Concavity in a coupling for the spin-1/2 XXZ model on a graph of five sites and five bonds

The bonds ⟨ij⟩ are 1–2, 1–3, 2–3, 3–4, 4–5. H = Σ J [Δ SᵢᶻSⱼᶻ − SᵢˣSⱼˣ − SᵢʸSⱼʸ], in the sector whose total Sᶻ is N below its maximum. Bound the lowest eigenvalue E(Δ) over the whole range given, and at its midpoint the ground-state mean O of dH/dΔ, which is Σ J SᵢᶻSⱼᶻ.
  (a) N = 2; J = 16 on 1–2, 8 on 1–3, 2–3 and 4 elsewhere; −1 ≤ Δ ≤ 3
  (b) N = 2; J = 4; 2 ≤ Δ ≤ 4
  (c) N = 2; J = 4; 0 ≤ Δ ≤ 2

Bounds are rounded outwards (lower ones down, upper ones up). Percentages come from the rounded numbers as printed.

(a) No off-diagonal element is positive, so by Perron–Frobenius some ground state is nonnegative and has every symmetry. Up to the site permutation (1 2), the amplitudes (with their weights) are ψ₁ on ↓↓↑↑↑ (1), ψ₂ on ↓↑↓↑↑ (2), ψ₃ on ↓↑↑↓↑ (2), ψ₄ on ↓↑↑↑↓ (2), ψ₅ on ↑↑↓↓↑ (1), ψ₆ on ↑↑↓↑↓ (1), ψ₇ on ↑↑↑↓↓ (1). The weight w counts the configurations that share an amplitude. H is symmetric for the squared norm Σ wψ², and ⟨H⟩ = Σ wψ(Hψ)/Σ wψ². On the amplitudes, H acts as
  (Hψ)₁ = 2Δψ₁ − 8ψ₂
  (Hψ)₂ = −4ψ₁ + (−8 − 4Δ)ψ₂ − 2ψ₃
  (Hψ)₃ = −2ψ₂ + (−8 − 6Δ)ψ₃ − 2ψ₄ − 4ψ₅
  (Hψ)₄ = −2ψ₃ + (−8 − 4Δ)ψ₄ − 4ψ₆
  (Hψ)₅ = −8ψ₃ − 2ψ₆
  (Hψ)₆ = −8ψ₄ − 2ψ₅ − 2Δψ₆ − 2ψ₇
  (Hψ)₇ = −2ψ₆ + 8Δψ₇

For any positive ψ, the lowest level is a weighted average of the entry-by-entry ratios Hψ/ψ, as the overlap of ψ with that nonnegative ground state shows. So the least ratio is a lower bound (Barta). Barta's bound at the two ends:
  at Δ = −1, ψ = (1, 1, 1, 1, 1, 1, 1) gives Hψ = (−10, −10, −10, −10, −10, −10, −10) and E ≥ −10
  at Δ = 3, ψ = (3, 12, 44, 14, 13, 7, 1) gives Hψ = (−78, −340, −1248, −396, −366, −182, 10) and E ≥ −312/11 ≥ −28.37
A minimum of linear functions is concave, so in between E lies above the chord through these bounds: E ≥ −14.5925 − 4.5925Δ.

The trial state (3, 7, 14, 8, 7, 5, 0) gives
  E ≤ [−168 − 1344 − 4760 − 1792 − 854 − 390 + (18 − 392 − 2352 − 512 − 50)Δ]/(9 + 98 + 392 + 128 + 49 + 25) = (−9308 − 3288Δ)/701,
so −19.185 ≤ E(1) ≤ −17.96. The midpoint's ground state is a trial state at both ends, so E(midpoint ± s) ≤ E(midpoint) ± sO. Thus (−28.37 + 17.96)/2 ≤ O ≤ (−17.96 + 10)/2, or −5.205 ≤ O ≤ −3.980. Numerically (uncertified) E(1) ≈ −17.981 and O ≈ −4.758, so the range is 26% of |O|.

(b) Now
  (Hψ)₁ = Δψ₁ − 4ψ₂
  (Hψ)₂ = −2ψ₁ + (−2 − Δ)ψ₂ − 2ψ₃
  (Hψ)₃ = −2ψ₂ + (−2 − 3Δ)ψ₃ − 2ψ₄ − 2ψ₅
  (Hψ)₄ = −2ψ₃ + (−2 − Δ)ψ₄ − 2ψ₆
  (Hψ)₅ = −4ψ₃ − Δψ₅ − 2ψ₆
  (Hψ)₆ = −4ψ₄ − 2ψ₅ − 3Δψ₆ − 2ψ₇
  (Hψ)₇ = −2ψ₆ + 3Δψ₇

Barta's bound at the two ends:
  at Δ = 2, ψ = (5, 15, 46, 23, 28, 32, 4) gives Hψ = (−50, −162, −500, −248, −304, −348, −40) and E ≥ −87/8 ≥ −10.88
  at Δ = 4, ψ = (3, 13, 60, 19, 26, 34, 3) gives Hψ = (−40, −204, −956, −302, −412, −542, −32) and E ≥ −271/17 ≥ −15.95
The chord gives E ≥ −5.81 − 2.535Δ.

The trial state (1, 4, 15, 6, 8, 9, 1) gives
  E ≤ [−16 − 320 − 1980 − 720 − 624 − 378 − 18 + (1 − 32 − 1350 − 72 − 64 − 243 + 3)Δ]/(1 + 32 + 450 + 72 + 64 + 81 + 1) = (−4056 − 1757Δ)/701,
so −13.415 ≤ E(3) ≤ −13.3. The ends then give (−15.95 + 13.3) ≤ O ≤ (−13.3 + 10.88), or −2.650 ≤ O ≤ −2.420. Numerically E(3) ≈ −13.312 and O ≈ −2.539, so the range is 9.1% of |O|.

(c) Now
  (Hψ)₁ = Δψ₁ − 4ψ₂
  (Hψ)₂ = −2ψ₁ + (−2 − Δ)ψ₂ − 2ψ₃
  (Hψ)₃ = −2ψ₂ + (−2 − 3Δ)ψ₃ − 2ψ₄ − 2ψ₅
  (Hψ)₄ = −2ψ₃ + (−2 − Δ)ψ₄ − 2ψ₆
  (Hψ)₅ = −4ψ₃ − Δψ₅ − 2ψ₆
  (Hψ)₆ = −4ψ₄ − 2ψ₅ − 3Δψ₆ − 2ψ₇
  (Hψ)₇ = −2ψ₆ + 3Δψ₇

Barta's bound at the two ends:
  at Δ = 0, ψ = (20, 32, 53, 43, 46, 45, 14) gives Hψ = (−128, −210, −348, −282, −302, −292, −90) and E ≥ −348/53 ≥ −6.57
  at Δ = 2, ψ = (5, 15, 46, 23, 28, 32, 4) gives Hψ = (−50, −162, −500, −248, −304, −348, −40) and E ≥ −87/8 ≥ −10.88
The chord gives E ≥ −6.57 − 2.155Δ.

The trial state (2, 6, 14, 9, 10, 11, 2) gives
  E ≤ [−48 − 528 − 2184 − 1224 − 780 − 660 − 44 + (4 − 72 − 1176 − 162 − 100 − 363 + 12)Δ]/(4 + 72 + 392 + 162 + 100 + 121 + 4) = (−5468 − 1857Δ)/855,
so −8.725 ≤ E(1) ≤ −8.56. The ends then give (−10.88 + 8.56) ≤ O ≤ (−8.56 + 6.57), or −2.320 ≤ O ≤ −1.990. Numerically E(1) ≈ −8.572 and O ≈ −2.164, so the range is 15% of |O|.